Certifying the spin gap of 1-phenylhexatriene in the Hubbard model

The molecule is C₁₂H₁₂, with the SMILES C=CC=CC=Cc1ccccc1. Its 12 carbons, numbered in that order, have one π orbital each, and the 12 bonds are 1–2–…–12 and 7–12. The Hamiltonian is H = −t Σ hᵢⱼ + U Σ nᵢ↑nᵢ↓, where hᵢⱼ = Σσ (c†ᵢσ cⱼσ + h.c.) hops along a bond. Here t = 1 and U = 1, so energies are in units of t.

For 12 π electrons in this finite lattice model, E(S) is the lowest energy with total spin S. Which spin lies lowest, and by how much?

Bounds are rounded outwards (lower ones down, upper ones up). Gaps and percentages come from the rounded numbers.

The Hückel levels are ±2.158, ±1.792, ±1.414, ±1 (twice) and ±0.366, so 12 free electrons close a shell below a gap of 0.732. Atom by atom, the frontier orbitals are (0.47, 0.17, −0.41, −0.32, 0.29, 0.43, −0.13, −0.24, 0.05, 0.26, 0.05, −0.24) at −0.366 and (0.47, −0.17, −0.41, 0.32, 0.29, −0.43, −0.13, 0.24, 0.05, −0.26, 0.05, 0.24) at 0.366. Atoms 1, 3, 5, 7, 9 and 11 form one sublattice, against six in the other, so Lieb's theorem gives S = 0, but not the size of the gap. The table has the first four of the seven possible spins.

S | multiplets | free electrons | E(S) ≤ (Lanczos vector)
0 | 226,512 | −15.46 | −12.684
1 | 382,239 | −14.73 | −12.077
2 | 196,625 | −12.73 | −10.406
3 | 44,044 | −10.73 | −8.690

The trial states suggest Δ = E(1) − E(0) ≈ 0.607, but a positive lower bound on Δ needs a lower bound on E(1) above −12.684. We minimize ⟨H⟩ over moments for which ⟨A†B⟩ is a positive semidefinite matrix, and verify the dual solution in interval arithmetic. The sector enters as ⟨A†Z⟩ = 0 for Z = Σnᵢ − 12 and the total Sᶻ − S and S⁺, which annihilate a multiplet's top state. Moments are averaged over particle–hole conjugation and the symmetry (8↔12, 9↔11). Rung 0 draws A and B from 1, cᵢσ, nᵢ, nᵢ↑nᵢ↓, cᵢ↑cᵢ↓ and the spins Sᵢ, and each later rung adds a family, all together with adjoints, spin-rotated images and i ↔ j.

rung | added | moments | seconds | E(0) ≥ | E(1) ≥ | Δ ≥ | Δ ≤
0 | – | 228 and 402 | 0.2 | −15.460 | −14.728 | −2.044 | 3.383
1 | nᵢ↓cᵢ↑ on the 12 atoms | 296 and 544 | 0.4 | −12.845 | −12.259 | 0.425 | 0.768
2 | Sᶻᵢcⱼ↑ + S⁻ᵢcⱼ↓ on the 12 bonds | 525 and 1031 | 1.2 | −12.761 | −12.166 | 0.518 | 0.684
3 | Sᶻᵢcₖ↑ + S⁻ᵢcₖ↓ on the 13 pairs i, k two bonds apart | 922 and 1857 | 5.5 | −12.726 | −12.143 | 0.541 | 0.649
4 | nᵢcⱼ↑ on the 12 bonds | 1391 and 2850 | 22 | −12.720 | −12.126 | 0.558 | 0.643
5 | c†ᵢσ cⱼσ′ and cᵢσ cⱼσ′ on the 12 bonds | 1653 and 3440 | 29 | −12.718 | −12.123 | 0.561 | 0.641

Rung 1 is the first to prove Δ > 0, and the last bracket is 13% as wide as the expected gap. For the other spins, rung 1 without the condition on S⁺ gives E(S) ≥ −10.769 for all S ≥ 2. So the ground state is a singlet, and these bounds put every other spin at least 0.561 higher. The differences of each rung's two lower bounds, 0.586, 0.595, 0.583, 0.594 and 0.595 from rung 1 on, are only estimates. At rung 3, a rotation-invariant mixture with only ⟨S²⟩ ≥ 2 has 922 moments and gives E(1) ≥ −12.725, a loss of 0.582. Keeping Sᶻ = 1 but dropping the condition on S⁺ gives −12.143, with no loss at these digits.

Some uncertified moments at rung 5, beside the symmetry-averaged trial states', are:

moment | S = 0, optimum | S = 0, trial | S = 1, optimum | S = 1, trial
⟨Sᶻ₁⟩ | 0.000 | 0.000 | 0.254 | 0.261
⟨Sᶻ₂⟩ | 0.000 | 0.000 | 0.006 | 0.002
⟨Sᶻ₃⟩ | 0.000 | 0.000 | 0.174 | 0.181
⟨Sᶻ₄⟩ | 0.000 | 0.000 | 0.108 | 0.110
⟨Sᶻ₅⟩ | 0.000 | 0.000 | 0.069 | 0.066
⟨Sᶻ₆⟩ | 0.000 | 0.000 | 0.200 | 0.211
⟨Sᶻ₇⟩ | 0.000 | 0.000 | 0.003 | −0.002
⟨Sᶻ₈⟩ | 0.000 | 0.000 | 0.065 | 0.063
⟨h₁₂⟩ | 1.677 | 1.692 | 1.328 | 1.326
⟨h₂₃⟩ | 0.978 | 0.964 | 1.284 | 1.296
⟨h₃₄⟩ | 1.491 | 1.506 | 0.956 | 0.928
⟨h₄₅⟩ | 1.033 | 1.018 | 1.403 | 1.432
⟨h₅₆⟩ | 1.513 | 1.533 | 1.046 | 1.027
⟨h₆₇⟩ | 0.889 | 0.873 | 1.069 | 1.067
⟨h₇₈⟩ | 1.175 | 1.183 | 1.076 | 1.082
⟨h₈₉⟩ | 1.346 | 1.346 | 1.369 | 1.379
electrons per orbital at −1.000 | 1.980 | 1.983 | 1.966 | 1.980
electrons per orbital at −0.366 | 1.936 | 1.960 | 1.036 | 1.009
electrons per orbital at 0.366 | 0.064 | 0.040 | 0.963 | 0.991
electrons per orbital at 1.000 | 0.020 | 0.017 | 0.033 | 0.020

For other values of U the first rungs give these lower bounds on Δ.

U | E(0) ≤ | E(1) ≤ | difference | rung 1 | rung 2 | rung 3
2 | −10.366 | −9.859 | 0.507 | −0.014 | 0.268 | 0.323
4 | −7.063 | −6.715 | 0.348 | −0.647 | −0.132 | 0.009
8 | −3.992 | −3.807 | 0.185 | −0.810 | −0.310 | −0.104
16 | −2.074 | −1.980 | 0.094 | −0.521 | −0.215 | −0.052